Seven quantum particles joined as a network of 8 bonds: bounds from springs

Seven distinguishable particles of mass 1 move in the one-dimensional continuum at zero total momentum. They are bonded along 12, 15, 25, 35, 37, 45, 46, 67, and H = Σpᵢ²/2mᵢ + Σ_bonds v(r), with ħ = 1. Bound the ground-state energy E for v = ln r and v = r.

Bounds are rounded outwards (lower ones down, upper ones up), and the constants in their formulas in the safe direction. Percentages come from the printed numbers.

If the kinetic energy is at least Σap², with each p conjugate to its bond, then E is at least the sum of the lowest levels e(a) of ap² + v. The naive split divides each particle's 1/2m equally among its bonds. Any springs kr²/2 on the bonds give a split that wastes nothing: if their ground state has ⟨r²⟩ = (1/2)D on a bond, then a = kD²/2 and p = Σₗ⟨rₗ·r⟩pₗ/⟨r²⟩ (optimized Hall–Post). In the tables D, a and e are rounded down in turn, and sums count each bond of a row. For k = 1 the normal modes' z = ω² solve (z − 3)(z² − 5z + 5)(z³ − 8z² + 16z − 7) = 0, and are 0.609, 1.38, 2.23, 3, 3.62, 5.16, so Σω = ΣD ≈ 9.355.
bonds | naive a | D | a
12 | 1/4 + 1/4 = 1/2 | 1.15470 | 0.66666
15, 25 | 1/4 + 1/8 = 3/8 | 1.09294 | 0.59725
35, 45 | 1/4 + 1/8 = 3/8 | 1.16554 | 0.67924
37, 46 | 1/4 + 1/4 = 1/2 | 1.22599 | 0.75152
67 | 1/4 + 1/4 = 1/2 | 1.23107 | 0.75776

For v = ln r, scaling gives e(a) ≥ −0.529838 + (ln a)/2. The best springs obey k ∝ 1/D, solved by iteration (0.05 s) and rounded.
bond | naive e | e at k = 1 | tuned k | D | a | e
12 | −0.8765 | −0.73258 | 0.93 | 1.18262 | 0.65034 | −0.74497
15 (×2) | −1.0203 | −0.78755 | 1 | 1.10391 | 0.60930 | −0.77757
35 (×2) | −1.0203 | −0.72323 | 0.89 | 1.23929 | 0.68344 | −0.72015
37 (×2) | −0.8765 | −0.67267 | 0.82 | 1.34774 | 0.74472 | −0.67722
67 | −0.8765 | −0.66854 | 0.81 | 1.36268 | 0.75204 | −0.67233
Summing over bonds gives E ≥ −7.5872 (naive), −5.76802 (k = 1) and −5.76718 (tuned k). Parabolas α + 3.29 kr²/2 that touch v lie above it, so envelope theory gives Σα + (1/2)Σω ≤ −8.3069 + 4.4139 × √3.29, and E ≤ −0.3008. A Gaussian with variances sD has ⟨H⟩ ≤ 1.1035/s + 4 ln s − 4.2310, so E ≤ −5.3822 at s = 0.276. Write it as exp(−ρ²/4s). Any function of this hyperradius ρ sees at most −0.73567∇² + 8 ln ρ − 10.694 in 6 dimensions, the operator that reproduces those terms, so E ≤ −5.4846.
Thus −5.76718 ≤ E ≤ −5.4846. Relative to ⟨T⟩ = 4, the three splits fall short by 53%, 7.1% and 7.1%, and the envelope misses by 130%. Tuning the springs closes under 1% of the gap left at k = 1.

For v = r, scaling gives e(a) ≥ 1.01879 a^(1/3). The best springs obey k ∝ 1/√D, solved by iteration (0.06 s) and rounded.
bond | naive e | e at k = 1 | tuned k | D | a | e
12 | 0.8086 | 0.88999 | 0.97 | 1.16642 | 0.65985 | 0.88695
15 (×2) | 0.7346 | 0.85796 | 1 | 1.09729 | 0.60202 | 0.86024
35 (×2) | 0.7346 | 0.89555 | 0.96 | 1.19110 | 0.68098 | 0.89631
37 (×2) | 0.8086 | 0.92625 | 0.93 | 1.26882 | 0.74860 | 0.92505
67 | 0.8086 | 0.92881 | 0.93 | 1.27538 | 0.75636 | 0.92824
Summing over bonds gives E ≥ 6.1728 (naive), 7.17832 (k = 1) and 7.17839 (tuned k). Parabolas α + 1.49 kr²/2 that touch v lie above it, so envelope theory gives Σα + (1/2)Σω ≤ 2.7987 + 4.5796 × √1.49, and E ≤ 8.3889. A Gaussian with variances sD has ⟨H⟩ ≤ 1.1449/s + 6.9735 √s, so E ≤ 7.2165 at s = 0.476. Functions of its hyperradius see at most −0.76327∇² + 2.9675 ρ in 6 dimensions, so E ≤ 7.2045.
Thus 7.17839 ≤ E ≤ 7.2045. Relative to the best upper bound, the three splits fall short by 14%, 0.36% and 0.36%, and the envelope misses by 16%. Tuning the springs closes under 1% of the gap left at k = 1.